Closed-form bounds for an acyclic C₁₄H₁₆ hydrocarbon in the Hubbard model

The molecule is C₁₄H₁₆, with the SMILES C=CC=C(C=C)C(=C)C=C(C=C)C=C. Its 14 carbons, numbered in that order, have one π orbital each, and the 13 bonds are 1–2–3–4–5–6, 7–8, 9–10–11–12, 13–14, 4–7, 7–9 and 10–13. The Hamiltonian is H = −t Σ hᵢⱼ + U Σ nᵢ↑nᵢ↓, where hᵢⱼ = Σσ (c†ᵢσ cⱼσ + h.c.) hops along a bond. Here t = 1 and U = 12, so energies are in units of t.

We bracket E₀, the lowest energy of this finite lattice model with 14 π electrons, from the bond graph and its spectrum. Working figures are rounded, while bounds come from interval arithmetic.

Bounds are rounded outwards (lower ones down, upper ones up), and working figures to the nearest. Gaps and percentages come from the printed bounds, and a percentage after “at least” is rounded down.

The graph is bipartite, with the seven atoms 1, 3, 5, 7, 10, 12 and 14 on one sublattice and seven on the other, so by Lieb's theorem the ground state has spin 0. Its adjacency matrix A has no zero eigenvalues, and the eigenvalues are ±x, where y = x² solves y⁷ − 13y⁶ + 63y⁵ − 144y⁴ + 163y³ − 86y² + 17y − 1 = 0. So x = 2.20886, 1.89048, 1.37989, 1.14788, 1, 0.47182 and 0.32044. Dropping the repulsion gives E₀ ≥ −2Σx ≥ −16.839.

At half filling the repulsion equals 6Σ(nᵢ − 1)². Shared equally among each atom's bonds, it leaves 13 dimers, whose lowest states are singlets at w/2 − √(w²/4 + 4), with w the mean of 12/degree over the two ends.

degrees | bonds | w | energy ≥
1 and 2 | 4 | 9 | −0.4245
1 and 3 | 1 | 8 | −0.4722
2 and 2 | 1 | 6 | −0.6056
2 and 3 | 6 | 5 | −0.7016
3 and 3 | 1 | 4 | −0.8285

These add up to −7.8139. Give each atom all of its repulsion and half of each hop. Its d neighbours act as one orbital with hopping √d/2, so that star's lowest energy is 3 − √(9 + d). With five of degree 1, six of degree 2 and three of degree 3, E₀ ≥ −5×0.1623 − 6×0.3167 − 3×0.4642 = −4.1043.

Langer and Mattis's bound splits H − 42 by spin, into two copies of Tσ + 3Σsᵢ(nᵢσ − ½), where Tσ is one spin's hopping and sᵢ = 2nᵢ,−σ − 1 = ±1 is conserved. With s the diagonal matrix of those signs, each is at least −½tr√(A² + 9 − 3(As + sA)). Changing sign on one sublattice reverses only the last term, so by concavity it can be dropped:
E₀ ≥ 42 − tr√(A² + 9) ≈ 42 − 2(3.7255 + 3.5460 + 3.3021 + 3.2121 + 3.1623 + 3.0369 + 3.0171) = −4.0040, and the certified bound is E₀ ≥ −4.004.

For upper bounds, let the two spins fill the negative levels of −A with opposite staggered potentials ±Δ. At Δ = 5.8, with ω = √(x² + Δ²), each eigenvalue ±x contributes −x²/ω to the hopping energy and Δ/ω to the total staggered moment.

x | eigenvalues | ω | x²/ω | Δ/ω
2.20886 | 2 | 6.20637 | 0.78614 | 0.93452
1.89048 | 2 | 6.10032 | 0.58586 | 0.95077
1.37989 | 2 | 5.96189 | 0.31938 | 0.97285
1.14788 | 2 | 5.91250 | 0.22285 | 0.98097
1.00000 | 2 | 5.88558 | 0.16991 | 0.98546
0.47182 | 2 | 5.81916 | 0.03826 | 0.99671
0.32044 | 2 | 5.80885 | 0.01768 | 0.99848

The hopping energy is −4.28016, and the moment per atom is m = 0.974251. Each atom's double occupancy is (1 − mᵢ²)/4, and uneven moments only lower the total, so this spin-density wave's repulsion is at most 42(1 − m²) ≈ 2.13507, and E₀ ≤ −2.145. A self-consistent unrestricted determinant reaches −2.149, with |n↑ − n↓| = 0.99 (1, 6, 8, 12, 14), 0.97 (2, 3, 5, 9, 11, 13) and 0.96 (4, 7, 10) on the atoms in brackets.

A product of singlets puts the two-electron ground state on 1–2, 3–4, 5–6, 7–8, 9–10, 11–12 and 13–14 (6 − √40 = −0.32456 each). The other six bonds average to zero, so E₀ ≤ −2.271.

With the product of singlets, −4.004 ≤ E₀ ≤ −2.271, a gap of 76% of that state's binding energy from separate atoms. A matrix-product state of bond dimension 200 reaches −2.992, so at least 41% of that gap is on the upper side. Redoing the closed-form constructions at other U, with Δ retuned (to 0, the free determinant, for U ≤ 1), gives:

U | E₀ ≥ | ≤ spin-density wave | ≤ product of singlets | gap to the best of these
0.5 | −15.225 | −15.088 | −12.358 | 0.91%
1 | −13.857 | −13.338 | −10.930 | 3.9%
2 | −11.679 | −9.955 | −8.652 | 17%
4 | −8.720 | −5.985 | −5.798 | 46%
8 | −5.569 | −3.178 | −3.304 | 69%
16 | −3.101 | −1.615 | −1.723 | 80%